Bottom of the lowest band, from local energies, in an oblique lattice with plane group p2

A particle in the infinite continuum has H = −∇² + V, where

V = 2 C₁ + C₂
C₁ = cos x
C₂ = cos(x − y)

The coordinates are the phases bᵢ·r of the cell's reciprocal basis, so ∇² = ∂x² + 0.5∂x∂y + 1.25∂y², with energies in units of ħ²b₁²/2m. Reciprocal vectors G = (h, j) have integer entries, and |G|² = h² + 0.5hj + 1.25j². Bound the least energy E₀, which is measured from V's mean.

Bounds are rounded outwards (lower ones down, upper ones up). Percentages come from the printed numbers.

Term by term, V ≥ v = −(2×1 + 1×1) = −3. To improve on E₀ ≥ −3, write H = (∇ + ∇S)†·(∇ + ∇S) + ε, with S real and periodic. Here ε = V + ∇²S − |∇S|² is the local energy of exp(−S). The first term is nonnegative and annihilates exp(−S), so min ε ≤ E₀ ≤ max ε (Barta).

Build S from C₁ and C₂. Each symmetrized wave C below has −∇²C = tC, so its coefficient in ∇Cᵢ·∇Cⱼ is that in CᵢCⱼ times (tᵢ + tⱼ − t)/2.

wave | t | size at most
C₁ | 1 | 1
C₂ | 1.75 | 1
C₃ = cos y | 1.25 | 1
C₄ = cos 2x | 4 | 1
C₅ = cos(2x − y) | 4.25 | 1
C₆ = cos(2x − 2y) | 7 | 1

C₁² = 1/2 + (1/2) C₄, so |∇C₁|² = 1/2 − (1/2) C₄
C₁C₂ = (1/2) C₃ + (1/2) C₅, so ∇C₁·∇C₂ = (3/8) C₃ − (3/8) C₅
C₂² = 1/2 + (1/2) C₆, so |∇C₂|² = 7/8 − (7/8) C₆

For S = s₁C₁ + s₂C₂, ε has mean −0.5 s₁² − 0.875 s₂², and its terms include C₁ times 2 − s₁ and C₂ times 1 − 1.75 s₂.

The coefficients 2 and 4/7 would make ∇²S cancel V. Tuned for a term-by-term estimate, S = 0.18 C₁ + 0.42 C₂ gives
ε = −0.17055 + 1.82 C₁ + 0.265 C₂ − 0.0567 C₃ + 0.0162 C₄ + 0.0567 C₅ + 0.15435 C₆.
The waves add up to at most 2.369 in size, so E₀ ≥ −2.54.

Tuned for the true minimum, S = 0.75 C₁ + 0.32 C₂ gives
ε = −0.37085 + 1.25 C₁ + 0.44 C₂ − 0.18 C₃ + 0.28125 C₄ + 0.18 C₅ + 0.0896 C₆.
At (π, 0), ε ≈ −1.69, and subdivision proves −1.76 ≤ ε ≤ 1.7 everywhere.

Since min ε is concave in S, it can be maximized numerically, and then proved by subdivision. The listed waves join S in order of their terms' sizes in the last ε above. The shortfall is measured from the upper end of −1.36171 ≤ E₀ ≤ −1.36170, which Ritz's method and a Schur complement give in 469 fully symmetric functions (the ground state is positive, so it has that symmetry).

waves in S | rounded coefficients of C₁, C₂ | E₀ ≥ | relative shortfall | time
C₁ and C₂ | 0.74, 0.33 | −1.76 | 29% | 27 ms
+ C₃, C₄ | 0.97, 0.31 | −1.52 | 12% | 38 ms
+ C₅, C₆ | 1.1, 0.39 | −1.455 | 6.9% | 35 ms
+ 6 more from the previous row's ε | 1.2, 0.44 | −1.400 | 2.8% | 0.1 s
+ 12 more from the previous row's ε | 1.3, 0.46 | −1.375 | 0.98% | 0.2 s
+ 24 more from the previous row's ε | 1.4, 0.47 | −1.3637 | 0.15% | 1.5 s

Second-order perturbation theory gives −2²×(1/2)/1 − 1²×(1/2)/1.75 ≈ −2.286, which is provably too low, by about 68% of |E₀|.

Scale V by λ, and compare the first row's bound and relative shortfall with those of the Schur complement on the 4 functions of least t, which lowers λV among the rest to a floor proved afresh for each λ. Barta's bounds use the unrounded coefficients.

λ | E₀ at most | floor of λV | rounded coefficients in S | Barta | Schur
0.25 | −0.13253 | −0.75 | 0.33, 0.12 | −0.253 (91%) | −0.13303 (0.38%)
1 | −1.36170 | −3 | 0.74, 0.33 | −1.76 (29%) | −1.53 (12%)
4 | −8.46 | −12 | 1.6, 0.73 | −9.23 (9.1%) | −11.76 (39%)
16 | −40.7 | −48 | 3.2, 1.6 | −42.2 (3.7%) | −55.9 (37%)

Barta's bound is the higher only at λ = 4 and 16.